Building the Kantorovich potential of four electrons on 13 sites of a honeycomb lattice

A finite lattice model has four electrons, at most two per site. Along two unit vectors at 60°, the sites are A (2,0), B (4,0), C (2,1), D (3,1), E (1,2), F (3,2), G (1,3), H (2,3), J (0,4), K (2,4), L (3,4), M (0,5), P (1,5):

  A   B
   C D
  E   F
   G H
  J   K L
   M P

The Coulomb pair energy 120/r is rounded to w = 120, 69, 60, 45, 40, 35, 33, 30, 28, 26 at squared distances r² = 1, 3, 4, 7, 9, 12, 13, 16, 19, 21. A pair on one site has w = 180. The mean occupations are ρ = A 0.1, B 0.1, C 0.3, D 0.4, E 0.4, F 0.5, G 0.6, H 0.6, J 0.3, K 0.3, L 0.1, M 0.1, P 0.2. A plan is a mixture of configurations (lists of occupied sites) with these means, and V is the least mean repulsion of any plan. No quantum state with these occupations has less.

The pair energies are
    A   B   C   D   E   F   G   H   J   K   L   M   P
A 180  60 120  69  69  45  45  40  35  30  26  28  26
B     180  69 120  45  69  40  45  30  35  33  26  28
C         180 120 120  69  69  60  45  40  33  35  33
D             180  69 120  60  69  40  45  40  33  35
E                 180  60 120  69  69  45  35  45  40
F                     180  69 120  45  69  60  40  45
G                         180 120 120  69  45  69  60
H                             180  69 120  69  60  69
J                                 180  60  40 120  69
K                                     180 120  69 120
L                                         180  45  69
M                                             180 120
P                                                 180

Given any potential u on the sites, call a configuration's repulsion minus its sum of u its net energy. If c is the lowest of the 1651 net energies, averaging gives V ≥ c + Σ u_i ρ_i. Start from the potential of ρ less the one unit of charge nearest the site (its own first), rounded: u = A 123, B 127, C 182, D 188, E 197, F 211, G 240, H 249, J 163, K 179, L 133, M 142, P 145. The lowest is CFGP, with c = 345 − 182 − 211 − 240 − 145 = −433, so V ≥ −433 + 791.6 = 358.6.

If every lowest configuration has at most k electrons in a set S, but ρ(S) > k, raising u on S by δ gains δ(ρ(S) − k), until a fuller configuration ties. Each step scans many sets for an S with a large gain. It lists the configurations that are lowest, then one that ties with them soonest and its present net energy.
1. S = BGHJKL has ρ = 2 but gets 1 from CFGP. CFGK has 2 there, at 385 − 182 − 211 − 240 − 179 = −427, so δ = 6. Now u = (123, 133, 182, 188, 197, 211, 246, 255, 169, 185, 139, 142, 145), c = −439, V ≥ 364.6.
2. S = BDFGHJ has ρ = 2.5 but gets 2 from CFGK, CFGP. BEHJ has 3 there, at 327 − 133 − 197 − 255 − 169 = −427, so δ = 12. Now u = (123, 145, 182, 200, 197, 223, 258, 267, 181, 185, 139, 142, 145), c = −463, V ≥ 370.6.
3. S = EFGH has ρ = 2.1 but gets 2 from BEHJ, CFGK, CFGP. EFHJ has 3 there, at 432 − 197 − 223 − 267 − 181 = −436, so δ = 27. Now u = (123, 145, 182, 200, 224, 250, 285, 294, 181, 185, 139, 142, 145), c = −517, V ≥ 373.3.
4. S = DHKP has ρ = 1.5 but gets 1 from BEHJ, CFGK, CFGP, EFHJ. DEHM has 2 there, at 345 − 200 − 224 − 294 − 142 = −515, so δ = 2. Now u = (123, 145, 182, 202, 224, 250, 285, 296, 181, 187, 139, 142, 147), c = −519, V ≥ 374.3.
5. S = ADJKP has ρ = 1.3 but gets 1 from BEHJ, CFGK, CFGP, DEHM, DGHL, EFHJ. AFGK has 2 there, at 327 − 123 − 250 − 285 − 187 = −518, so δ = 1. Now u = (124, 145, 182, 203, 224, 250, 285, 296, 182, 188, 139, 142, 148), c = −520, V ≥ 374.6.
6. S = GHJKMP has ρ = 2.1 but gets 2 from AFGK, BEHJ, CFGK, CFGP, DEHJ, DEHM, DEHP, DGHL, EFHJ. DGHP has 3 there, at 413 − 203 − 285 − 296 − 148 = −519, so δ = 1. Now u = (124, 145, 182, 203, 224, 250, 286, 297, 183, 189, 139, 143, 149), c = −522, V ≥ 374.7.

The lowest configurations can now be mixed into ρ, and such a plan attains the bound:
probability | configuration | repulsion | sum of u
0.2 | CFGK | 69 + 69 + 40 + 69 + 69 + 69 = 385 | 907
0.1 | AFGK | 45 + 45 + 30 + 69 + 69 + 69 = 327 | 849
0.1 | BEHJ | 45 + 45 + 30 + 69 + 69 + 69 = 327 | 849
0.1 | CFGP | 69 + 69 + 33 + 69 + 45 + 60 = 345 | 867
0.1 | DEHJ | 69 + 69 + 40 + 69 + 69 + 69 = 385 | 907
0.1 | DEHM | 69 + 69 + 33 + 69 + 45 + 60 = 345 | 867
0.1 | DGHL | 60 + 69 + 40 + 120 + 45 + 69 = 403 | 925
0.1 | DGHP | 60 + 69 + 35 + 120 + 60 + 69 = 413 | 935
0.1 | EFHJ | 60 + 69 + 69 + 120 + 45 + 69 = 432 | 954
Hence V = 0.2·385 + 0.1·327 + 0.1·327 + 0.1·345 + 0.1·385 + 0.1·345 + 0.1·403 + 0.1·413 + 0.1·432 = 374.7, which is 302.74 below the mean field, ½Σ_ij w_ij ρ_i ρ_j = 677.44. Relative to that 302.74, the gap was 5.3% initially, 3.3% after step 1, 0.46% after step 3 and 0.033% after step 5.